The dipole polarizability of a Coulomb well with a repulsive 1/r² core, in three dimensions

One particle moves in the 3D continuum with H = −½∇² + V and V = 3/(8r²) − 3/(2r). The positive function ψ = r^(1/2) exp(−r) solves Hψ = Eψ with E = −1/2, and so is the ground state. For W = r cos θ, bound α = 2⟨Wψ|(H − E)⁻¹|Wψ⟩/⟨ψ|ψ⟩ from both sides, using only averages in ψ. Bounds are rounded outwards. Widths are taken from the printed bounds; other table entries, intermediate steps and diagnostics use unrounded values.

As an exception, percentages come from the printed numbers.

The density ψ² has ⟨r⟩ = 2, ⟨r²⟩ = 5, ⟨r³⟩ = 15 and ⟨r⁴⟩ = 105/2. With u = rψ′/ψ, ⟨u²⟩ = 13/4, ⟨u²r⟩ = 21/2 and ⟨u²r²⟩ = 155/4, and by parts ⟨2urᵏ⟩ = −(k + 3)⟨rᵏ⟩. The angular factor Y = cos θ has mean square 1/3, and −r²∇²Y = 2Y.

For a trial response Fψ, the energy above E is ½⟨|∇F|²⟩, so Hylleraas's principle reads α ≥ ⟨4FW − |∇F|²⟩. With F = f(r)Y this is (1/3)⟨4fr − f′² − 2f²/r²⟩. The best multiple of r gives Kirkwood's α ≥ (1/3)×10²/3 = 100/9 ≈ 11.11. Adding r² gives the matrix [3, 8; 8, 30] and source v = (10, 30), so f = 30r/13 + 5r²/13 and α ≥ (1/3)×(450/13) = 150/13 ≈ 11.538.

From above, take any flow J that carries the induced charge, −∇·(ψ²J) = 2ψ²W. Then ⟨4FW − |∇F|²⟩ = ⟨|J|² − |J − ∇F|²⟩, so α ≤ ⟨|J|²⟩ (Thomson's principle), with no need for a gap. For J = aY r̂ + br∇Y, any a(r) fixes 2b = 2r² + ra′ + (2 + 2u)a, and α ≤ (1/3)⟨a² + 2b²⟩. A purely angular flow gives α ≤ (2/3)⟨r⁴⟩ = 35. For a = c, the bound is (1/6)[210 − 2×30c + Bc²], with B = 4×(13/4) − 6 = 7. At c = 30/7 it is α ≤ 95/7 ≈ 13.58. Two terms have B = [7, 18; 18, 60] and the source 3v, so a = 15/8 + 15r/16 and α ≤ 185/16 ≈ 11.563.

With n terms on each side (powers 1, 2, 3, 4, … in f, and one lower in a):
n | ms | α ≥ | α ≤ | width/α
1 | 0.4 | 11.1 | 13.6 | 22%
2 | 1 | 11.538 | 11.563 | 0.22%
3 | 2 | 11.549 | 11.560 | 0.095%
4 | 4 | 11.5533 | 11.5589 | 0.048%
6 | 12 | 11.5562 | 11.5582 | 0.017%
8 | 16 | 11.55706 | 11.55796 | 0.0078%
12 | 38 | 11.55755 | 11.55783 | 0.0024%

Before rounding, the width is exactly ⟨|J − ∇F|²⟩. Kirkwood's value, 100/9, is 3.9% too low. Read backwards with the last row, Unsöld's α ≤ 2⟨W²⟩/Δ limits the gap Δ from E to this channel's spectrum to at most 0.2885. The continuum is 1/2 above E, so the channel holds a bound state.